Testing six moments of three qubits

X, Y, Z are Pauli matrices. Does any state have these means?
  (a) ⟨Z₁⟩ = 0.7, ⟨Z₂⟩ = −0.6, ⟨X₁X₃⟩ = 0.5, ⟨Y₂Y₃⟩ = −0.1, ⟨Z₁Z₂⟩ = −0.6, ⟨X₁Z₂X₃⟩ = −0.7
  (b) ⟨Z₁⟩ = 0.4, ⟨Z₂⟩ = 0.3, ⟨X₁X₃⟩ = 0.9, ⟨Y₂Y₃⟩ = −0.1, ⟨Z₁Z₂⟩ = 0.5, ⟨X₁Z₂X₃⟩ = 0.1
  (c) ⟨Z₁⟩ = 0.2, ⟨Z₂⟩ = 0.3, ⟨X₁X₃⟩ = 1, ⟨Y₂Y₃⟩ = 0.3, ⟨Z₁Z₂⟩ = 0.3, ⟨X₁Z₂X₃⟩ = 0.2
  (d) ⟨Z₁⟩ = −0.8, ⟨Z₂⟩ = −0.6, ⟨X₁X₃⟩ = 0.5, ⟨Y₂Y₃⟩ = 0.2, ⟨Z₁Z₂⟩ = 0.3, ⟨X₁Z₂X₃⟩ = −0.7

(a) For A = x₁ + x₂·Z₂ + x₃·Z₁Z₂ + x₄·X₁X₃ + x₅·Y₂Y₃ with real x, every state has ⟨A†A⟩ = xᵀMx ≥ 0. Here Mᵢⱼ is the real part of ⟨Oᵢ†Oⱼ⟩, for the operators O in A:
  M₁₁ = 1; M₁₂ = ⟨Z₂⟩; M₁₃ = ⟨Z₁Z₂⟩; M₁₄ = ⟨X₁X₃⟩; M₁₅ = ⟨Y₂Y₃⟩
  M₂₂ = 1; M₂₃ = ⟨Z₁⟩; M₂₄ = ⟨X₁Z₂X₃⟩; M₂₅ = 0
  M₃₃ = 1; M₃₄ = 0; M₃₅ = 0
  M₄₄ = 1; M₄₅ = 0
  M₅₅ = 1
With the given numbers, M = [[1, −0.6, −0.6, 0.5, −0.1], [−0.6, 1, 0.7, −0.7, 0], [−0.6, 0.7, 1, 0, 0], [0.5, −0.7, 0, 1, 0], [−0.1, 0, 0, 0, 1]]. No principal 2 × 2 minor is negative. Completing squares,
  10xᵀMx = (1/10)(−x₁ + 10x₅)² + (1/10)(−6x₁ + 7x₂ + 10x₃)² + (1/10)(5x₁ − 7x₂ + 10x₄)² + (1/20)(17x₁ + 2x₂)² − (213/20)x₁².

The squared forms are independent, so a negative coefficient makes xᵀMx negative for some x, and no state has these means. For example, A = 1 − 2Z₂ + 2Z₁Z₂ − 2X₁X₃ demands 13 − 4⟨Z₂⟩ + 4⟨Z₁Z₂⟩ − 4⟨X₁X₃⟩ − 8⟨Z₁⟩ + 8⟨X₁Z₂X₃⟩ ≥ 0, but 13 − 4·(−0.6) + 4·(−0.6) − 4·0.5 − 8·0.7 + 8·(−0.7) = −0.2.

(b) With the given numbers, M = [[1, 0.3, 0.5, 0.9, −0.1], [0.3, 1, 0.4, 0.1, 0], [0.5, 0.4, 1, 0, 0], [0.9, 0.1, 0, 1, 0], [−0.1, 0, 0, 0, 1]]. Completing squares,
  10xᵀMx = (1/10)(−x₁ + 10x₅)² + (1/10)(5x₁ + 4x₂ + 10x₃)² + (1/10)(9x₁ + x₂ + 10x₄)² + (1/830)(x₁ + 83x₂)² − (291/415)x₁².

No state has these means: A = 2 − Z₁Z₂ − 2X₁X₃ demands 9 − 4⟨Z₁Z₂⟩ − 8⟨X₁X₃⟩ ≥ 0, but 9 − 4·0.5 − 8·0.9 = −0.2.

(c) With the given numbers, M = [[1, 0.3, 0.3, 1, 0.3], [0.3, 1, 0.2, 0.2, 0], [0.3, 0.2, 1, 0, 0], [1, 0.2, 0, 1, 0], [0.3, 0, 0, 0, 1]]. Completing squares,
  10xᵀMx = (1/10)(3x₁ + 10x₅)² + (2/5)(5x₁ + x₂ + 5x₄)² + (1/10)(3x₁ + 2x₂ + 10x₃)² + (2/115)(x₁ + 23x₂)² − (209/115)x₁².

No state has these means: A = 2 − Z₁Z₂ − 2X₁X₃ − Y₂Y₃ demands 10 − 4⟨Z₁Z₂⟩ − 8⟨X₁X₃⟩ − 4⟨Y₂Y₃⟩ ≥ 0, but 10 − 4·0.3 − 8 − 4·0.3 = −0.4.

(d) With the given numbers, M = [[1, −0.6, 0.3, 0.5, 0.2], [−0.6, 1, −0.8, −0.7, 0], [0.3, −0.8, 1, 0, 0], [0.5, −0.7, 0, 1, 0], [0.2, 0, 0, 0, 1]]. Completing squares,
  10xᵀMx = (2/5)(x₁ + 5x₅)² + (1/10)(3x₁ − 8x₂ + 10x₃)² + (1/10)(5x₁ − 7x₂ + 10x₄)² + (1/620)(62x₁ − x₂)² − (807/620)x₂².

No state has these means: A = 3Z₂ + 2Z₁Z₂ + 2X₁X₃ demands 17 + 12⟨Z₁⟩ + 12⟨X₁Z₂X₃⟩ ≥ 0, but 17 + 12·(−0.8) + 12·(−0.7) = −1.